First hole band in a continuum model of twisted bilayer MoTe₂ at 2.5°, with a 10 meV bias

Take a moiré period of 8.1 nm and a mass of 0.6 mₑ, rounded so that a wave p = (h, j), in reciprocal vectors 60° apart, costs 51|p|² = 51(h² + hj + j²) meV. Summing over g = (1, 0), (−1, 1), (0, −1), and with illustrative couplings, one valley's holes see −16 Σ cos(g·r + 145°) + 5 in layer 1 and −16 Σ cos(g·r − 145°) − 5 in layer 2. Tunnelling out of layer 2 multiplies by −9 Σ exp(iq·r), over q = (−1/3, −1/3), (2/3, −1/3), (−1/3, 2/3). Bloch vector k has p = k + G + K in layer 1 and k + G − K in layer 2, with K = (1/3, 1/3). G is any reciprocal vector. With bands E₁(k) ≤ E₂(k) ≤ …, bound the first one's width W and the gap Δ = min E₂ − max E₁, and test whether the band is topological.

Bounds not marked as approximate are rounded outwards (lower ones down, upper ones up), scaled squared distances up and margins down. Percentages and bounds on W and Δ come from the printed numbers.

The potential is at least −48.6 and the tunnelling at most 27 in norm, so H ≥ 51|p|² − 75.6. Using that on the waves beyond a cutoff, in the Schur complement, gives a lower matrix to set against Ritz's. At Γ and ±K, combine each wave with its turns by 120°, which takes (1, 0) to (−1, 1), and by 240°, weighted by 1, ωᵐ and ω²ᵐ, with ω = exp(2πi/3). H conserves this rotation index m, and the waves with |p|² ≤ 1/3 give these small matrices:

k | m | layer: diagonal entry | size of coupling | lowest level ≤ | with more waves
Γ | 0 | 1: 17 + 5 − 16 cos 145° ≈ 35.11; 2: 17 − 5 − 16 cos 145° ≈ 25.11 | 18 | 11.43 | [9.52, 9.53]
Γ | 1 | 1: 17 + 5 − 16 cos 265° ≈ 23.39; 2: 17 − 5 − 16 cos 265° ≈ 13.39 | 9 | 8.10 | [5.14, 5.15]
Γ | 2 | 1: 17 + 5 − 16 cos 25° ≈ 7.50; 2: 17 − 5 − 16 cos 25° ≈ −2.50 | 9 | −7.79 | [−10.17, −10.16]
K | 0 | 1: 17 + 5 − 16 cos 145° ≈ 35.11; 2: −5 | 9√3 | −10.34 | [−15.96, −15.95]
K | 1 | 1: 17 + 5 − 16 cos 25° ≈ 7.50 | – | 7.50 | [0.71, 0.72]
K | 2 | 1: 17 + 5 − 16 cos 265° ≈ 23.394 | – | 23.40 | [15.90, 15.91]
−K | 0 | 1: 5; 2: 17 − 5 − 16 cos 145° ≈ 25.11 | 9√3 | −3.49 | [−8.08, −8.07]
−K | 1 | 2: 17 − 5 − 16 cos 25° ≈ −2.50 | – | −2.50 | [−8.64, −8.63]
−K | 2 | 2: 17 − 5 − 16 cos 265° ≈ 13.394 | – | 13.40 | [8.48, 8.49]

In the whole zone |k| ≤ 1/√3, and one lower matrix serves for all levels below 5 if the omitted waves lie higher:

waves | omitted waves at least | upper − lower for E₁ and E₂ at the corners
24 | 51(√(13/3) − 1/√3)² − 75.6 ≈ 40 | up to about 1.5
42 | 51(√(19/3) − 1/√3)² − 75.6 ≈ 116 | up to about 0.040
72 | 51(√(31/3) − 1/√3)² − 75.6 ≈ 279 | up to about 0.00015

The rotations and a mirror with complex conjugation leave 1/6 of the zone, a triangle with corners Γ = (0, 0), K′ = (2/3, −1/3) and K = (1/3, 1/3) (K′ is equivalent to −K). Cut it into cells, and let μ ≤ E₁ be the lower matrix's least eigenvalue. For any point c, μ − 51|k − c|² is concave in k, so its least value at the corners bounds the whole cell. With rounded entries, four triangles give E₁ ≥ −17.14:

corners | μ there | c | 51 × squared distance to c | least difference
Γ, (1/3, −1/6), (1/6, 1/6) | −10.17, −10.71, −13.28 | (0.19, 0.1) | 3.33, 2.73, 0.18 | −13.50
(1/6, 1/6), (1/3, −1/6), K | −13.28, −10.71, −15.96 | (0.33, 0.19) | 1.59, 6.43, 1.08 | −17.14
(1/3, −1/6), (1/2, 0), K | −10.71, −13.24, −15.96 | (0.33, 0.19) | 6.43, 1.67, 1.08 | −17.14
(1/3, −1/6), K′, (1/2, 0) | −10.71, −8.64, −13.24 | (0.47, −0.03) | 2.86, 3.63, 0.14 | −13.57

From above, freeze each cell's lowest state at its centre. Its energy is convex in k, so the corners prove E₁ ≤ −6.82:

corners | frozen state's energy there
Γ, (1/3, −1/6), (1/6, 1/6) | −8.10, −9.35, −11.23
(1/6, 1/6), (1/3, −1/6), K | −13.06, −6.87, −14.41
(1/3, −1/6), (1/2, 0), K | −6.82, −13.03, −14.46
(1/3, −1/6), K′, (1/2, 0) | −9.17, −7.00, −11.43

E₂ is bounded from below like E₁, after adding to the lower matrix a large multiple of the projector on the centre's lowest state, which has rank one. Conversely, E₁ ≤ −15.9538 at K, E₁ ≥ −8.6360 at −K and E₂ ≤ −8.0712 at −K, so Δ ≤ 0.5648 and W ≥ 7.3178. The slack is the distance to that, as a share of it. Now bisect the worst cell repeatedly, each half keeping its parent's bound if that is better. Here the corner values and distances aren't rounded.

triangles, at most | min E₁ ≥ | max E₁ ≤ | min E₂ ≥ | W ≤ | slack | time
4 | −17.06 | −6.82 | −8.23 | 10.24 | 40% | 0.3 s
16 | −15.96 | −8.53 | −8.08 | 7.43 | 1.5% | 1.1 s
64 | −15.9585 | −8.6358 | −8.0725 | 7.3227 | 0.067% | 1.8 s

So 7.3178 ≤ W ≤ 7.3227 and 0.5633 ≤ Δ ≤ 0.5648 meV. The band is isolated, with Δ/W ≥ 0.076, and has m = 2, 0 and 1 at Γ, K and −K. Up to sign, their sum is the Chern number modulo 3, so that is a multiple of 3, perhaps zero.

As the tunnelling varies from its 9 meV, these are the lowest state's m and the least margin by which it lies below the next:

tunnelling | Γ | K | −K
2 | 2, by 10 | 0, by 15 | 1, by 3.9
5 | 2, by 11 | 0, by 16 | 1, by 2.9
12 | 2, by 13 | 0, by 17 | 0, by 1.6
30 | 0, by 2.5 | 0, by 24 | 0, by 16

So bands 1 and 2 touch at −K between 5 and 12, and at Γ between 12 and 30.